Grand potential of free fermions on a three-dimensional net with coordination 3, 4 and 5 at T = 1/4

The infinite net has sites A, B, C and D in each cell (r₁,r₂,r₃). The bonds are A–A(0,0,1), A–B, A–D, A–D(0,−1,−1), B–B(0,0,1), B–C, C–C(0,1,0), C–D(−1,0,0) and their translates, where a bare letter means cell 0. Spinless fermions hop with the one-particle matrix h, whose elements are −1 on every bond, with site energies −1 on A, B, D and 1 on C measured from the chemical potential. With Boltzmann's constant 1, bound W = −1/4 − T ln 2 − Ω, where Ω is the grand potential per site.

Bounds are rounded outwards (lower ones down, upper ones up), and the gaps between them come from the printed numbers.

Over h's eigenvalues ε, Ω = ⟨ε⟩/2 − T⟨ln 2cosh(ε/2T)⟩. So W is the mean of g(x) = (1/4) ln cosh(2√x) over the spectrum of x = h². As a sum of T ln(1 + x/ν²) over Matsubara frequencies ν, g has derivatives of alternating sign. The absolute entries of h map the site weights (3, 2, 2, 2) to (15, 11, 10, 10), at most 11/2 times as much, so x ≤ 121/4.

Summing the squares in a row of hᵏ gives the diagonal of h²ᵏ.
At A, h²: 6×1² = 6; h⁴: 6² + 7×2² + 11×1² = 75; h⁶: 16² + 3×13² + 2×10² + 2×6² + 10×3² + 8×2² + 22×1² = 1179; h⁸: 75² + 2×44² + 42² + 2×37² + 2×30² + 2×22² + 2×20² + 4×19² + 15² + 2×13² + 2×12² + 4×8² + 16×4² + 14×3² + 21×2² + 22×1² = 20606.
At B, h²: 5×1² = 5; h⁴: 5² + 5×2² + 9×1² = 54; h⁶: 13² + 3×11² + 8² + 2×6² + 6×3² + 4×2² + 27×1² = 765; h⁸: 54² + 42² + 2×37² + 2×32² + 2×19² + 2×18² + 2×13² + 4×12² + 11² + 4×8² + 8×4² + 12×3² + 19×2² + 32×1² = 12471.
At C, h²: 5×1² = 5; h⁴: 5² + 2×2² + 11×1² = 44; h⁶: 2×10² + 9² + 8² + 7² + 2×3² + 4×2² + 35×1² = 463; h⁸: 44² + 2×24² + 2×16² + 15² + 4×13² + 4×12² + 6×4² + 10×3² + 31×2² + 36×1² = 5423.
At D, h²: 4×1² = 4; h⁴: 4² + 2×2² + 11×1² = 35; h⁶: 2×10² + 8² + 7² + 8×3² + 8×2² + 22×1² = 439; h⁸: 35² + 2×30² + 2×20² + 2×19² + 2×18² + 2×15² + 2×12² + 11² + 6×8² + 12×4² + 8×3² + 19×2² + 34×1² = 6812.

For k = 0, 1, …, the moments mₖ = ⟨xᵏ⟩ begin 1, 5, 52, 1423/2, 11328, 395285/2, 7314263/2, 140876627/2. The means of (121/4 − x)xᵏ begin 101/4, 397/4, 1723/2, 81559/8, 290059/2, 18572433/8.

A Gauss, Radau or Lobatto rule replaces the spectrum by a few weighted nodes with the same moments up to order K, fixing none, one or both ends of x's range as nodes. The others are the roots of a polynomial that is orthogonal under the weight which vanishes at those ends. The rule integrates a Hermite interpolant of g, whose remainder has one sign, so rules with a node at 0 give lower bounds and the others upper bounds.
K = 1: Lobatto gives (101/121) g(0) + (20/121) g(121/4), so W ≥ 0.425.
   Gauss gives g(5), so W ≤ 0.945.
K = 2: Radau gives (27/52) g(0) + (25/52) g(52/5), so W ≥ 0.691.
   Radau gives 0.9594 g(397/101) + 0.04063 g(121/4) ≈ 0.785 + 0.105, so W ≤ 0.890.
K = 3: Lobatto gives 0.4567 g(0) + 0.5301 g(3446/397) + 0.01318 g(121/4) ≈ 0 + 0.68903 + 0.03396, so W ≥ 0.722.
   Gauss, from the roots of 18x² − 301x + 569, gives 0.7716 g(2.173) + 0.22844 g(14.550) ≈ 0.4355 + 0.3961, so W ≤ 0.832.
K = 4: Radau, from the roots of 3414x² − 78568x + 331295, gives 0.3501 g(0) + 0.5333 g(5.560) + 0.1166 g(17.45) ≈ 0 + 0.536 + 0.223, so W ≥ 0.759.
   Radau, from the roots of 380874x² − 5501335x + 8629091, gives 0.7124 g(1.790) + 0.2827 g(12.65) + 0.004865 g(121/4) ≈ 0.354 + 0.454 + 0.013, so W ≤ 0.821.
K = 5: Lobatto, from the roots of x² − 20.809x + 77.904, gives 0.32390 g(0) + 0.52495 g(4.895) + 0.14943 g(15.91) + 0.0017242 g(121/4) ≈ 0 + 0.490 + 0.272 + 0.004, so W ≥ 0.766.
   Gauss, from the roots of 231966x³ − 6632166x² + 44145598x − 40899167, gives 0.56951 g(1.1018) + 0.35891 g(8.3694) + 0.07158 g(19.12) ≈ 0.2023 + 0.4570 + 0.1441, so W ≤ 0.804.

Gaps are relative to the last row's midpoint, W ≈ 0.788, and some odd K are skipped.
K | W ≥ | W ≤ | gap/W
6 | 0.776 | 0.800 | 3.0%
7 | 0.779 | 0.794 | 1.9%
8 | 0.7830 | 0.7926 | 1.2%
10 | 0.7859 | 0.7900 | 0.52%
12 | 0.7869 | 0.7889 | 0.25%
14 | 0.78745 | 0.78832 | 0.11%
These rules and 14 exact moments took 0.5 s. The high-temperature series begins 5/2 − 52/3 + 11384/45 − 513536/105 ≈ −4653, with growing terms. Over a range of T, K = 8 gives:
T | W ≥ | W ≤
1 | 0.472434 | 0.472442
1/2 | 0.65724 | 0.65817
1/4 | 0.7830 | 0.7926
1/8 | 0.850 | 0.875
1/16 | 0.884 | 0.918

The derivatives of ½√x tanh(√x/2T) and of √x alternate too. At K = 14, the first gives the energy −1.1847 ≤ ⟨H − μN⟩ ≤ −1.1803 per site, hence for the entropy s = (⟨H − μN⟩ − Ω)/T, 0.104 ≤ s ≤ 0.126. The second gives −1.203 ≤ Ω ≤ −1.186 at T = 0.